Rotating before bounding: a compass model in a field on a square

Each site has a spin ½ with Pauli matrices X, Y, Z, and a string is a product of these. Enclose the lowest eigenvalue E₀ of
  (a) H = −3Z₁Z₂ − 3X₁X₄ − 3X₂X₃ − 3Z₃Z₄ − Z₁ − Z₂ − Z₃ − Z₄
  (b) H = −2X₁X₂ − 2Z₁Z₄ − 2Z₂Z₃ − 2X₃X₄ − X₁ − X₂ − X₃ − X₄

Bounds, including intermediate ones, are rounded outwards (lower ones down, upper ones up). Percentages come from the rounded numbers as printed.

(a) A sum Σ aP of mutually anticommuting strings squares to Σ a², so it is at least −√(Σ a²). Splitting the terms into such groups,
  −3Z₁Z₂ − 3X₂X₃ ≥ −√(9 + 9) = −3√2
  −3X₁X₄ − 3Z₃Z₄ ≥ −√(9 + 9) = −3√2
  −Z₁ − Z₂ − Z₃ − Z₄ ≥ −4 (term by term)
and E₀ ≥ −4 − 6√2 ≥ −12.4853.

A unitary U = exp(iθG/2) keeps the spectrum but changes this bound, so G and θ can be chosen to improve it. A string P that anticommutes with G becomes U†PU = cP + i·sPG, where c = cos θ and s = sin θ. G = Y₂X₃ with c = 0.96, s = 0.28 sends
  −3Z₁Z₂ → −2.88Z₁Z₂ − 0.84Z₁X₂X₃, −3X₂X₃ → −2.88X₂X₃ + 0.84Z₂, −3Z₃Z₄ → −2.88Z₃Z₄ + 0.84Y₂Y₃Z₄, −Z₂ → −0.96Z₂ − 0.28X₂X₃, −Z₃ → −0.96Z₃ + 0.28Y₂Y₃
and gives H′ = −2.88Z₁Z₂ − 0.84Z₁X₂X₃ − 3X₁X₄ − 3.16X₂X₃ − 0.12Z₂ − 2.88Z₃Z₄ + 0.84Y₂Y₃Z₄ − Z₁ − 0.96Z₃ + 0.28Y₂Y₃ − Z₄.

Grouping again,
  −Z₁ ≥ −1
  −0.12Z₂ + 0.28Y₂Y₃ ≥ −0.305
  −2.88Z₁Z₂ − 3.16X₂X₃ ≥ −4.276
  −0.84Z₁X₂X₃ − 0.96Z₃ ≥ −1.276
  −3X₁X₄ − 2.88Z₃Z₄ + 0.84Y₂Y₃Z₄ ≥ −4.243
  −Z₄ ≥ −1
so E₀ ≥ −12.1.

For an upper bound, use the original H and take these blocks side by side (unnormalized, with Z = 1 on ↑):
  5|↑↑⟩ + |↓↓⟩ on sites 1 and 4, with ⟨Z₁⟩ = ⟨Z₄⟩ = 12/13, ⟨X₁X₄⟩ = 5/13
  5|↑↑⟩ + |↓↓⟩ on sites 2 and 3, with ⟨Z₂⟩ = ⟨Z₃⟩ = 12/13, ⟨X₂X₃⟩ = 5/13
A term's mean is the product of its parts' means in the blocks. This gives ⟨H⟩ = −3·(12/13)·(12/13) − 3·(5/13) − 3·(5/13) − 3·(12/13)·(12/13) − 12/13 − 12/13 − 12/13 − 12/13 = −1878/169 ≤ −11.1124.

Hence −12.1 ≤ E₀ ≤ −11.1124, a gap of 8.9% of the trial energy's depth below the spectrum's mean (at 0). Numerically (uncertified) E₀ ≈ −11.1825, so the lower bound has 93% of the slack.

(b) Grouping the terms,
  −2X₁X₂ − 2Z₂Z₃ ≥ −√(4 + 4) = −2√2
  −2X₃X₄ − 2Z₁Z₄ ≥ −√(4 + 4) = −2√2
  −X₁ − X₂ − X₃ − X₄ ≥ −4 (term by term)
and E₀ ≥ −4 − 4√2 ≥ −9.6569.

G = Y₂Z₃ with c = 0.96, s = −0.28 sends
  −2X₁X₂ → −1.92X₁X₂ − 0.56X₁Z₂Z₃, −2Z₂Z₃ → −1.92Z₂Z₃ + 0.56X₂, −2X₃X₄ → −1.92X₃X₄ + 0.56Y₂Y₃X₄, −X₂ → −0.96X₂ − 0.28Z₂Z₃, −X₃ → −0.96X₃ + 0.28Y₂Y₃
and gives H′ = −1.92X₁X₂ − 0.56X₁Z₂Z₃ − 2Z₁Z₄ − 2.2Z₂Z₃ − 0.4X₂ − 1.92X₃X₄ + 0.56Y₂Y₃X₄ − X₁ − 0.96X₃ + 0.28Y₂Y₃ − X₄.

Grouping again,
  −X₁ ≥ −1
  −0.4X₂ + 0.28Y₂Y₃ ≥ −0.489
  −1.92X₁X₂ − 2.2Z₂Z₃ ≥ −2.92
  −0.96X₃ − 0.56X₁Z₂Z₃ ≥ −1.112
  −X₄ ≥ −1
  −1.92X₃X₄ + 0.56Y₂Y₃X₄ − 2Z₁Z₄ ≥ −2.829
so E₀ ≥ −9.35.

For an upper bound, use the original H and take these blocks side by side:
  3|↑↑⟩ + 2|↑↓⟩ + 2|↓↑⟩ + 3|↓↓⟩ on sites 1 and 4, with ⟨X₁⟩ = ⟨X₄⟩ = 12/13, ⟨Z₁Z₄⟩ = 5/13
  3|↑↑⟩ + 2|↑↓⟩ + 2|↓↑⟩ + 3|↓↓⟩ on sites 2 and 3, with ⟨X₂⟩ = ⟨X₃⟩ = 12/13, ⟨Z₂Z₃⟩ = 5/13
This gives ⟨H⟩ = −2·(12/13)·(12/13) − 2·(5/13) − 2·(5/13) − 2·(12/13)·(12/13) − 12/13 − 12/13 − 12/13 − 12/13 = −1460/169 ≤ −8.6390.

Hence −9.35 ≤ E₀ ≤ −8.6390, a gap of 8.2% of the trial energy's depth below the spectrum's mean (at 0). Numerically E₀ ≈ −8.6803, so the lower bound has 94% of the slack.